Sharing out the kinetic energy in H₆⁵⁺ as a triangle with spokes

Nuclei 1–3 (charge 1) are at height z = 0, 1.2 from the z axis, at azimuths 0°, 120° and 240°; nuclei 4–6 (charge 1) are at height z = 0, 2.8 from the z axis, at azimuths 0°, 120° and 240°. They are held fixed. An electron in ℝ³, at distances r₁, …, r₆ from them, has H = −½Δ − 1/r₁ − … − 1/r₆ in atomic units. How well do fragments of fewer than 6 nuclei bound its ground energy E from below?

Bounds are rounded outwards (lower ones down, upper ones up). Gaps, and the percentages of them closed, come from the printed bounds.

The point group D₃h makes the sites within {1–3} and {4–6} equivalent. The distances are
site | to 1 | to 2 | to 3 | to 4 | to 5 | to 6
1 | 0 | 2.08 | 2.08 | 1.6 | 3.56 | 3.56
4 | 1.6 | 3.56 | 3.56 | 0 | 4.85 | 4.85

If H is an average of Hamiltonians with charges on fewer sites, E is at least the average of their ground energies, since H's ground state is a trial state for each of these fragments. If each fragment's weight is shared among its images under D₃h, it's enough to match the total charges 3 on {1–3} and 3 on {4–6}. Single atoms do best with charge 6 each and the weights 1/2 and 1/2, which gives E ≥ −18. For more sites, a search with linear programs picks weights, and charges in steps of 0.5. Pairs are certified in spheroidal coordinates, larger fragments by Birman–Schwinger.

With nearest-neighbour pairs:
−½Δ − 3/r₁ − 3/r₄ (sites 1.6 apart) ≥ −6.627, weight 1
Its images average to H, so E ≥ −6.627.

With all pairs:
−½Δ − 3/r₁ − 3/r₅ (sites 3.56 apart) ≥ −5.348, weight 1
Its images average to H, so E ≥ −5.348.

With triples:
−½Δ − 2/r₁ − 2/r₂ − 2/r₆ (sites 2.08, 3.56, 3.56 apart) ≥ −3.715, weight 1/2
−½Δ − 2/r₁ − 2/r₅ − 2/r₆ (sites 3.56, 3.56, 4.85 apart) ≥ −3.155, weight 1/2
The charges add up: (1/2)(4) + (1/2)(2) = 3 on {1–3}; (1/2)(2) + (1/2)(4) = 3 on {4–6}. So E ≥ −(1/2)(3.715) − (1/2)(3.155) ≥ −3.435.

With quadruples:
−½Δ − 1.5/r₁ − 2/r₂ − 2/r₃ − 2/r₄ (sites 2.08, 2.08, 1.6, 2.08, 3.56, 3.56 apart) ≥ −4.608, weight 1/3
−½Δ − 1/r₁ − 1.5/r₂ − 1.5/r₄ − 1.5/r₆ (sites 2.08, 1.6, 3.56, 3.56, 3.56, 4.85 apart) ≥ −2.709, weight 1/3
−½Δ − 1/r₁ − 1/r₄ − 1.5/r₅ − 1.5/r₆ (sites 1.6, 3.56, 3.56, 4.85, 4.85, 4.85 apart) ≥ −2.012, weight 1/3
The charges add up: (1/3)(5.5) + (1/3)(2.5) + (1/3)(1) = 3 on {1–3}; (1/3)(2) + (1/3)(3) + (1/3)(4) = 3 on {4–6}. So E ≥ −(1/3)(4.608) − (1/3)(2.709) − (1/3)(2.012) ≥ −3.110.

All 6 nuclei together, with 18 Sturmian shells each, give −2.8036 ≤ E ≤ −2.8012 in 2.7 s. Gaps are measured from −2.8012.
fragments | site sets tried | lower | gap/(−E) | previous gap closed | added time
atoms | 2 | −18 | 543% | – | –
nearest-neighbour pairs | 1 | −6.627 | 137% | 75% | 40 ms
all pairs | 4 | −5.348 | 91% | 33% | 0.1 s
triples | 6 | −3.435 | 23% | 75% | 6.1 s
quadruples | 4 | −3.110 | 11% | 51% | 16 s

By weight, the chosen pairs are 3.56 apart, against 3.13 over all 15 pairs. Searching again without one pair and its equivalents takes −5.348 to −5.577 for {1,5}. The pair bound lets each fragment choose its own state, with these uncertified moments:
state | ⟨−½Δ⟩ | ⟨1/r⟩ at 1–3 | ⟨1/r⟩ at 4–6
{1,5}, charges 3, 3 | 4.48 | 1.64 | 1.64
all 6 | 0.65 | 0.766 | 0.386
On average they pay 4.48 of kinetic energy for 9.83 of attraction, where the real state pays 0.65 for 3.5.

The nuclei repel by at least 5.624, so the −5.348 from all pairs, unlike the atoms' bound, puts this geometry above −0.5, the energy of hydrogen and 5 distant bare nuclei.